Moment hierarchy for the transverse-field Ising ferromagnet on a planar tiling (4³; 4⁶), J = (−1, −1, −1), h = 2.5

Spins 1/2 with Pauli matrices X, Y, Z sit on an infinite planar tiling with the polygons (4³; 4⁶) around its vertices. Its 2D cell has twelve sites (A1 to A3, B, C1 to C6, D1, D2), and B(1,−1) is B shifted by (1,−1) cells. Each cell's 24 bonds form three symmetry classes:
class 1, J₁ = −1: A1–B, A1–B(1,−1), A2–B, A2–B(0,−1), A3–B, A3–B(1,0) (making a connected net)
class 2, J₂ = −1: A1–C1, A1–C2, A1–C3, A1–C6, A2–C2, A2–C3(−1,0), A2–C4(−1,0), A2–C5, A3–C1(0,1), A3–C4, A3–C5(0,1), A3–C6 (making a connected net)
class 3, J₃ = −1: C1–D1, C2–D1, C3–D2, C4–D2, C5–D1, C6–D2 (making three-arm stars)
H = Σ J ZᵢZⱼ − h Σ Xᵢ counts each bond once, with h = 2.5. Bound the ground-state energy per site, e.

Bounds and proved ranges are rounded outwards (lower ends down, upper ends up). Gaps and percentages come from the printed numbers.

Let z₁, z₂, z₃ be the means of ⟨ZZ⟩ over each class and x(A), x(B), x(C), x(D) those of ⟨X⟩ over each letter's sites. Then e = −0.5 z₁ − z₂ − 0.5 z₃ − 0.625 x(A) − (5/24)x(B) − 1.25 x(C) − (5/12)x(D). Squares give a first bound. Products are symmetrized, so that anticommuting strings cancel, and a string outside H is bounded by ±1.
Call A1 site 0 and B, B(1,−1), C1, C2, C3, C6 sites 1 to 6, with T₁ = Z₀Z₁+Z₀Z₂, T₂ = Z₀Z₃+Z₀Z₄+Z₀Z₅+Z₀Z₆ and T₃ = X₀. For V = −1.28 + 0.27 T₁ + 0.07 T₂ + T₃,
  0 ≤ V² = 1.6384 − 0.6912 T₁ − 0.1792 T₂ − 2.56 T₃ + 0.0729 T₁² + 0.0378 T₁T₂ + 0.54 T₁T₃ + 0.0049 T₂² + 0.14 T₂T₃ + T₃².
On average T₁ = 2z₁, T₂ = 4z₂, T₃ = x(A), T₁² ≤ 4, T₁T₂ ≤ 8, T₁T₃ = 0, T₂² ≤ 16, T₂T₃ = 0 and T₃² = 1, so −1.3824 z₁ − 0.7168 z₂ − 2.56 x(A) ≥ −3.3108.
Call B site 0 and A1, A2, A3, A2(0,1), A3(−1,0), A1(−1,1) sites 1 to 6, with T₁ = Z₀Z₁+Z₀Z₂+Z₀Z₃+Z₀Z₄+Z₀Z₅+Z₀Z₆ and T₂ = X₀. For V = −1.28 + 0.13 T₁ + T₂,
  0 ≤ V² = 1.6384 − 0.3328 T₁ − 2.56 T₂ + 0.0169 T₁² + 0.26 T₁T₂ + T₂².
On average T₁ = 6z₁, T₂ = x(B), T₁² ≤ 36, T₁T₂ = 0 and T₂² = 1, so −1.9968 z₁ − 2.56 x(B) ≥ −3.2468.
Call C1 site 0 and A1, A3(0,−1), D1 sites 1 to 3, with T₁ = Z₀Z₁+Z₀Z₂, T₂ = Z₀Z₃ and T₃ = X₀. For V = −1.28 + 0.33 T₁ + 0.13 T₂ + T₃,
  0 ≤ V² = 1.6384 − 0.8448 T₁ − 0.3328 T₂ − 2.56 T₃ + 0.1089 T₁² + 0.0858 T₁T₂ + 0.66 T₁T₃ + 0.0169 T₂² + 0.26 T₂T₃ + T₃².
On average T₁ = 2z₂, T₂ = z₃, T₃ = x(C), T₁² ≤ 4, T₁T₂ ≤ 2, T₁T₃ = 0, T₂² = 1, T₂T₃ = 0 and T₃² = 1, so −1.6896 z₂ − 0.3328 z₃ − 2.56 x(C) ≥ −3.2625.
Call D1 site 0 and C1, C2, C5 sites 1 to 3, with T₁ = Z₀Z₁+Z₀Z₂+Z₀Z₃ and T₂ = X₀. For V = −1.28 + 0.27 T₁ + T₂,
  0 ≤ V² = 1.6384 − 0.6912 T₁ − 2.56 T₂ + 0.0729 T₁² + 0.54 T₁T₂ + T₂².
On average T₁ = 3z₃, T₂ = x(D), T₁² ≤ 9, T₁T₂ = 0 and T₂² = 1, so −2.0736 z₃ − 2.56 x(D) ≥ −3.2945.
Multiplying by 0.2441, 0.08138, 0.4883 and 0.1628 and adding gives e ≥ −3.20182 + R, with the remainder R = −0.00006 z₁ + 0.000003 z₂ + 0.00009 z₃ − 0.00011 x(A) − 0.0000006 x(B) + 0.00005 x(C) + 0.00011 x(D) (rounded away from zero). Since z₁ ≤ 1, z₂ ≥ −1, z₃ ≥ −1, x(A) ≤ 1, x(B) ≤ 1, x(C) ≥ −1 and x(D) ≥ −1, R ≥ −0.00043. So e ≥ −3.2023.

Any state bounds e from above. These repeat a unit along the given cell vectors, perhaps with commuting or disjoint gates on top, so that interval arithmetic can evaluate them on the infinite lattice.
optimized unit | repeated by | e ≤
twelve unentangled spins | (1,0) (0,1) | −2.8366
twelve spins with 24 commuting gates exp(−iθSᶻSᶻ), one a bond, in local axes | (1,0) (0,1) | −2.8615
one 12-site cluster | (1,0) (0,1) | −2.8588
one 12-site cluster joined by three 4-site gates | (1,0) (0,1) | −2.8631

The matrix ⟨P†Q⟩ over any list of operators is positive semidefinite in every state. A ground state averaged over symmetries keeps its energy, so entries can be equated under translations and 12 point operations, and many vanish or coincide by spin symmetries and time reversal. Optimizing over the remaining entries, or moments, is a semidefinite program, whose dual certificate is verified in interval arithmetic. Lists are centred on A1, B, C1 and D1, with 1 included, and reach is the sum of an operator's sites' distances from the centre, in bonds. For example, with A1, B, C1, B(1,−1) as sites 0 to 3, the matrix's real part includes
P \ Q | Z₀ | Z₁ | Z₂ | Z₃ | iY₀
Z₀ | 1 | z₁ | z₂ | z₁ | x(A)
Z₁ | z₁ | 1 | ⟨Z₁Z₂⟩ | ⟨Z₁Z₃⟩ | 0
Z₂ | z₂ | ⟨Z₁Z₂⟩ | 1 | ⟨Z₂Z₃⟩ | 0
Z₃ | z₁ | ⟨Z₁Z₃⟩ | ⟨Z₂Z₃⟩ | 1 | 0
iY₀ | x(A) | 0 | 0 | 0 | 1

rung | operators added (how many at each centre) | moments | e ≥ | relative gap to −2.8631 | seconds
1 | X, Y, Z to reach 1 (21+21+12+12); H's own bond strings to reach 1 (6+6+3+3) | 58 | −2.9548 | 3.2% | <0.1
2 | X, Y, Z to reach 2 (57+93+39+21); H's own bond strings to reach 5 (72+96+39+21) | 685 | −2.9045 | 1.4% | 0.7
3 | other Pauli strings on bonds to reach 1 (48+48+24+24) | 1220 | −2.8799 | 0.59% | 1
4 | X, Y, Z to reach 3 (159+183+84+48); other Pauli strings on bonds to reach 3 (192+288+120+72) | 4137 | −2.8701 | 0.24% | 25

Starting from rung 3's −2.8799, each group of operators is either dropped or extended by one shell, and the extensions' gains were used to choose rung 4:
operators | e ≥ if dropped | next reach (how many) | moments | e ≥ if extended
X, Y, Z | −2.9188 | 3 (159+183+84+48) | 1977 | −2.8753
H's own bond strings | −2.8808 | 7 (150+198+99+45) | 2090 | −2.8798
other Pauli strings on bonds | −2.9045 | 3 (192+288+120+72) | 3158 | −2.8718
Dropping X, Y, Z costs most, 0.0389 or 232% of that rung's gap. Of the extensions that were run, that of other Pauli strings on bonds gains most, 0.0081 or 48% of that rung's gap.

Rung 4 raises the −3.2023 worked out above to −2.8701, with a separate certificate that isn't printed. So −2.8701 ≤ e ≤ −2.8631, which is 0.0265 to 0.0335 below the unentangled state's −2.8366. Quantum Monte Carlo on 768 sites at temperature 1/10 gives an uncertified −2.8635 ± 0.0010. Minimizing and maximizing a mean under rung 3 and e ≤ −2.8631 bounds it too.
symmetry-averaged mean | rung 4, uncertified | best trial state | proved range
z₁ | 0.736 | 0.755 | 0.543 to 0.854
z₂ | 0.563 | 0.569 | 0.428 to 0.681
z₃ | 0.441 | 0.441 | not run
x(A) | 0.541 | 0.523 | not run
x(B) | 0.480 | 0.451 | not run
x(C) | 0.757 | 0.753 | not run
x(D) | 0.802 | 0.800 | 0.626 to 0.921
ZZ on A1–D1 (2 steps) | 0.483 | not run | 0.272 to 0.676
ZZ on A1–A2 (2 steps) | 0.693 | not run | 0.488 to 0.843
ZZ on A1–C4 (3 steps) | 0.532 | not run | 0.347 to 0.680
ZZ on A1–C4(−1,0) (3 steps) | 0.524 | not run | not run
ZZ on A1–D1(1,0) (4 steps) | 0.463 | not run | not run

At other values of h, rung 3 and a state with commuting gates, its repeating unit and angles chosen afresh for each row, give these bounds, beside some of the rung's uncertified means:
h | e ≥ | e ≤ | relative gap | x(A) | x(B) | x(C) | x(D) | ZZ on A1–D1
1 | −2.1397 | −2.1389 | 0.037% | 0.18 | 0.17 | 0.33 | 0.34 | 0.92
1.5 | −2.3163 | −2.3126 | 0.16% | 0.29 | 0.28 | 0.49 | 0.52 | 0.82
2 | −2.5647 | −2.5545 | 0.40% | 0.41 | 0.39 | 0.63 | 0.67 | 0.67
3 | −3.2555 | −3.2288 | 0.83% | 0.70 | 0.65 | 0.86 | 0.89 | 0.31
3.5 | −3.6817 | −3.6503 | 0.86% | 0.83 | 0.80 | 0.93 | 0.94 | 0.17
4.5 | −4.6215 | −4.6083 | 0.29% | 0.95 | 0.94 | 0.97 | 0.98 | 0.06